Slowest relaxation of a stirred mixture of 4 species

N particles react by
A + B ⇌ 2B, k = 2 forward, 2 back
A + C ⇌ B + D, k = 3 forward, 3 back
A + D ⇌ B + D, k = 1 forward, 1 back
B + C ⇌ B + D, k = 2 forward, 2 back
C + D ⇌ 2D, k = 3 forward, 3 back
at rates k·nn′/N, or k·n(n − 1)/N for like reactants. Bound the master equation's least nonzero decay rate Δ, over all compositions, as N → ∞.

All bounds are rounded outwards (lower ones down, upper ones up). The percentage width comes from the printed bounds.

Write dp/dt = −Hp/N. Detailed balance holds at A:B:C:D = 2:2:1:1, so H is similar to a sum of positive terms hᵢⱼ, one for each pair of particles. It conserves n(C) + n(D). Two particles: H = [[2,−4], [−2,4]] on AB,BB; H = [[3,0,0,−3], [0,1,0,−1], [0,0,2,−2], [−3,−1,−2,6]] on AC,AD,BC,BD; H = [[3,−6], [−3,6]] on CD,DD; and H = 0 on any other pair. So a pair term has norm 9.

Upper bounds. The fractions obey a′ = −2ab − 3ac − ad + 2b² + 4bd, b′ = 2ab + 3ac + ad − 2b² − 4bd, c′ = −3ac − 2bc + 5bd − 3cd + 3d², d′ = 3ac + 2bc − 5bd + 3cd − 3d². Near an equilibrium, linear observables are eigenfunctions up to an error of order 1/√N, so each nonzero eigenvalue x of the linearized dynamics is at least Δ. Among the species present, its matrix is minus the Jacobian. For absent species it is instead minus the rate matrix of one such particle in that background, which counts as lost when a reaction leaves two of them. A search for equilibria with low x gave these examples. By composition A:B:C:D,
1:0:0:0 has [[0,0,0,0], [0,2,0,0], [0,0,3,0], [0,0,0,1]], x(x − 1)(x − 2)(x − 3) = 0, so Δ ≤ 1.
0:0:1:0 has [[3,0,0,0], [0,2,0,0], [0,0,0,0], [0,0,0,3]], x(x − 2)(x − 3)² = 0, so Δ ≤ 2.
1:1:0:0 has [[2,−2,0,0], [−2,2,0,0], [0,0,5,−5], [0,0,−5,5]]/2, x²(x − 2)(x − 5) = 0, so Δ ≤ 2.
0:0:1:1 has [[4,−4,0,0], [−4,4,0,0], [0,0,3,−3], [0,0,−3,3]]/2, x²(x − 3)(x − 4) = 0, so Δ ≤ 3.
2:2:1:1 has [[8,−8,6,−6], [−8,8,−6,6], [3,−3,13,−13], [−3,3,−13,13]]/6, x²(9x² − 63x + 86) = 0, so Δ ≤ (21 − √97)/6 ≤ 1.859.
1:1:1:1 has [[6,−6,3,−3], [−6,6,−3,3], [3,−3,8,−8], [−3,3,−8,8]]/4, x²(4x² − 28x + 39) = 0, so Δ ≤ (7 − √10)/2 ≤ 1.919.

Lower bounds. H² sums products of pair terms that coincide (≥ 0), share one particle (T) or are disjoint (R ≥ 0). If T + tR ≥ κH for n particles and some fixed t, averaging over the n-subsets of N particles gives T + tR(n − 3)/(N − 3) ≥ κH(N − 2)/(n − 2). For large N the left side is at most H², so Δ ≥ κ/(n − 2). For n = 3, κ is the least generalized eigenvalue away from the zero mode. On the classes of connected states on which H acts:
AAB,ABB,BBB: H = [[4,−4,0], [−4,8,−12], [0,−4,12]], T = [[8,−24,48], [−24,80,−168], [16,−56,120]], κ² − 12κ + 4 = 0, κ = 6 − 4√2
AAC,AAD,ABC,ABD,BBC,BBD: H = [[6,0,0,−3,0,0], [0,2,0,−1,0,0], [0,0,7,−2,−4,−6], [−6,−2,−2,9,0,−6], [0,0,−2,0,8,−4], [0,0,−3,−3,−4,16]], T = [[18,0,0,−18,0,18], [0,2,0,−4,0,6], [0,0,41,−1,−24,−56], [−36,−8,−1,59,28,−100], [0,0,−12,14,48,−52], [18,6,−28,−50,−52,184]], 26κ⁵ − 609κ⁴ + 4521κ³ − 12510κ² + 9799κ + 1383 = 0, κ = −0.1215
ACC,ACD,ADD,BCC,BCD,BDD: H = [[6,0,0,0,−3,0], [0,7,−6,0,−1,−6], [0,−3,8,0,0,−2], [0,0,0,4,−2,0], [−6,−1,0,−4,11,−10], [0,−3,−2,0,−5,18]], T = [[18,0,0,0,−24,30], [0,39,−30,0,13,−74], [0,−15,28,0,11,−20], [0,0,0,8,−14,20], [−48,13,22,−28,113,−198], [30,−37,−20,20,−99,242]], (κ − 3)(55κ⁴ − 1155κ³ + 5122κ² − 1239κ − 11375) = 0, κ = −1.221
CCD,CDD,DDD: H = [[6,−6,0], [−6,12,−18], [0,−6,18]], T = [[18,−54,108], [−54,180,−378], [36,−126,270]], κ² − 18κ + 9 = 0, κ = 9 − 6√2
That proves nothing.
For n = 4, t = 1, κ is the least generalized eigenvalue away from the zero mode. On the classes of connected states on which H acts:
AAAB,AABB,ABBB,BBBB: H = [[6,−4,0,0], [−6,12,−12,0], [0,−8,18,−24], [0,0,−6,24]], T + R = [[24,−48,48,0], [−72,192,−288,288], [48,−192,456,−864], [0,48,−216,576]], (κ − 12)(κ² − 30κ + 24) = 0, κ = 15 − √201
the 8 states connected to AAAC: κ = 0.2343
the 9 states connected to AACC: κ = 0.6454
the 8 states connected to ACCC: κ = −0.6488
CCCD,CCDD,CDDD,DDDD: H = [[9,−6,0,0], [−9,18,−18,0], [0,−12,27,−36], [0,0,−9,36]], T + R = [[54,−108,108,0], [−162,432,−648,648], [108,−432,1026,−1944], [0,108,−486,1296]], (κ − 18)(κ² − 45κ + 54) = 0, κ = (45 − 3√201)/2
That proves nothing.

Lower bounds on Δ as n grows. Knabe's version uses only the n-particle gap ε and the pair term's norm, and the other columns are κ/(n − 2):
n | largest matrix | gap ε of H ≥ | Knabe (ε − 9)/(n − 2) | t = 0 | t = 1 | t = 100 | seconds
3 | 6 | 2.031 | none | fails (≈ −1.2) | fails (≈ −1.2) | fails (≈ −1.2) | 0.02
4 | 9 | 2.806 | none | fails (≈ −0.45) | fails (≈ −0.32) | 0.391 | 0.03
5 | 12 | 3.602 | none | fails (≈ −0.12) | 0.117 | 0.827 | 0.05
7 | 20 | 5.332 | none | 0.187 | 0.470 | 0.965 | 0.08
10 | 36 | 8.228 | none | 0.285 | 0.671 | 0.9942 | 0.1
15 | 72 | 13.32 | 0.332 | 0.329 | 0.840 | 0.9979 | 0.3
25 | 182 | 23.42 | 0.626 | 0.343 | 0.924 | 0.9989 | 2

So 0.9989 ≤ Δ ≤ 1, a width of 0.11% of the upper bound. A worst state (uncertified) at n = 25, t = 100 has mean composition 96:≈0:≈0:4%, against 100:0:0:0% for the best equilibrium above.